Quenched free energy of a disordered mixture of dimers and trimers on a chain

Rods of two and three sites cover part of an infinite chain without overlapping. A step adds a site, with weight u if a dimer starts there, v if a trimer does, or w if it is empty. Steps are independently of type A with (u, v, w) = (1, 1, 4), B with (u, v, w) = (4, 1, 1) or C with (u, v, w) = (1, 4, 1), equally likely. Bound γ = lim ⟨ln Z⟩/N = −βf per step.

Bounds are rounded outwards (lower ones down, upper ones up), and the gaps between them come from the printed numbers.

The state is how many further sites are already covered, 0, 1 or 2. From the old state (row) to the new (column), the transfer matrices are A = [4 1 1; 1 0 0; 0 1 0], B = [1 4 1; 1 0 0; 0 1 0] and C = [1 1 4; 1 0 0; 0 1 0].

By Jensen, averaging Z itself bounds γ from above: (1/3)A + (1/3)B + (1/3)C = [2 2 2; 1 0 0; 0 1 0] has the characteristic polynomial λ³ − 2λ² − 2λ − 2 and top eigenvalue 2.9196, so γ ≤ 1.0715. Multiplying each type's matrix by some c > 0 only adds ⟨ln c⟩ to γ, but can improve this annealed bound (Morita). Annealing shifts the types' frequencies to 0.459, 0.298 and 0.243, and c = (4, 6, 7) counters that. It gives [29 35 38; 17 0 0; 0 17 0]/3, with eigenvalue 15.5838, and subtracting (1/3) ln 4 + (1/3) ln 6 + (1/3) ln 7 leaves γ ≤ 1.0383. Such weights on runs of 2 and 3 steps give 1.03688 and 1.03648. From below, ln Z is convex in the entries' logarithms, so each entry may be replaced by its geometric mean: [1.5874 1.5874 1.5874; 1 0 0; 0 1 0] has eigenvalue 2.4838, and γ ≥ 0.9097.

End the product of matrices with the column e = (3, 1, 1), which doesn't change γ. A step M after the k steps W multiplies Z by a weighted mean of the ratios of WMe's components to We's, whatever came earlier. So the mean logarithms of the least and greatest ratio bound γ.
k = 0: Ae = (14, 3, 1): 1 to 14/3; Be = (8, 3, 1): 1 to 3; Ce = (8, 3, 1): 1 to 3. So ln 1 ≤ γ ≤ (1/3) ln(14/3) + (2/3) ln 3, or 0.000 ≤ γ ≤ 1.246.
k = 1: AAe = (60, 14, 3): 3 to 14/3; ABe = (36, 8, 3): 18/7 to 3; ACe = (36, 8, 3): 18/7 to 3; BAe = (27, 14, 3): 3 to 14/3; BBe = (21, 8, 3): 21/8 to 3; BCe = (21, 8, 3): 21/8 to 3; CAe = (21, 14, 3): 21/8 to 14/3; CBe = (15, 8, 3): 15/8 to 3; CCe = (15, 8, 3): 15/8 to 3. So 0.915 ≤ γ ≤ 1.246.
k = 2: AAAe = (257, 60, 14): 257/60 to 14/3; AABe = (155, 36, 8): 18/7 to 8/3; AACe = (155, 36, 8): 18/7 to 8/3; ABAe = (125, 27, 14): 27/8 to 14/3; ABBe = (95, 21, 8): 21/8 to 8/3; ABCe = (95, 21, 8): 21/8 to 8/3; ACAe = (101, 21, 14): 21/8 to 14/3; ACBe = (71, 15, 8): 15/8 to 8/3; ACCe = (71, 15, 8): 15/8 to 8/3; BAAe = (119, 60, 14): 30/7 to 14/3; BABe = (71, 36, 8): 18/7 to 8/3; BACe = (71, 36, 8): 18/7 to 8/3; BBAe = (86, 27, 14): 27/8 to 14/3; BBBe = (56, 21, 8): 21/8 to 8/3; BBCe = (56, 21, 8): 21/8 to 8/3; BCAe = (80, 21, 14): 21/8 to 14/3; BCBe = (50, 15, 8): 15/8 to 8/3; BCCe = (50, 15, 8): 15/8 to 8/3; CAAe = (86, 60, 14): 86/21 to 14/3; CABe = (56, 36, 8): 18/7 to 8/3; CACe = (56, 36, 8): 18/7 to 8/3; CBAe = (53, 27, 14): 27/8 to 14/3; CBBe = (41, 21, 8): 21/8 to 41/15; CBCe = (41, 21, 8): 21/8 to 41/15; CCAe = (47, 21, 14): 21/8 to 14/3; CCBe = (35, 15, 8): 15/8 to 8/3; CCCe = (35, 15, 8): 15/8 to 8/3. So 0.966 ≤ γ ≤ 1.170.

Gaps are relative to the plain annealed bound's excess over the last row's midpoint, 0.0351.
k | sequences | γ ≥ | γ ≤ | gap | time
2 | 27 | 0.966 | 1.170 | 581% | <0.01 s
3 | 81 | 0.966 | 1.057 | 259% | <0.01 s
4 | 243 | 1.026 | 1.057 | 88% | <0.01 s
5 | 729 | 1.030 | 1.045 | 43% | <0.01 s
6 | 2,187 | 1.0324 | 1.0383 | 17% | 0.02 s
7 | 6,561 | 1.0355 | 1.0378 | 6.6% | 0.04 s
8 | 19,683 | 1.03591 | 1.03684 | 2.6% | 0.1 s
10 | 177,147 | 1.03630 | 1.03647 | 0.48% | 1 s

The periodic chain ABC = [22 9 20; 5 2 4; 1 1 4] grows at 1.0754 per step, above γ. Long pure stretches, with eigenvalues 4.2876, 2.6511 and 2.2419, give 1.0793, above γ.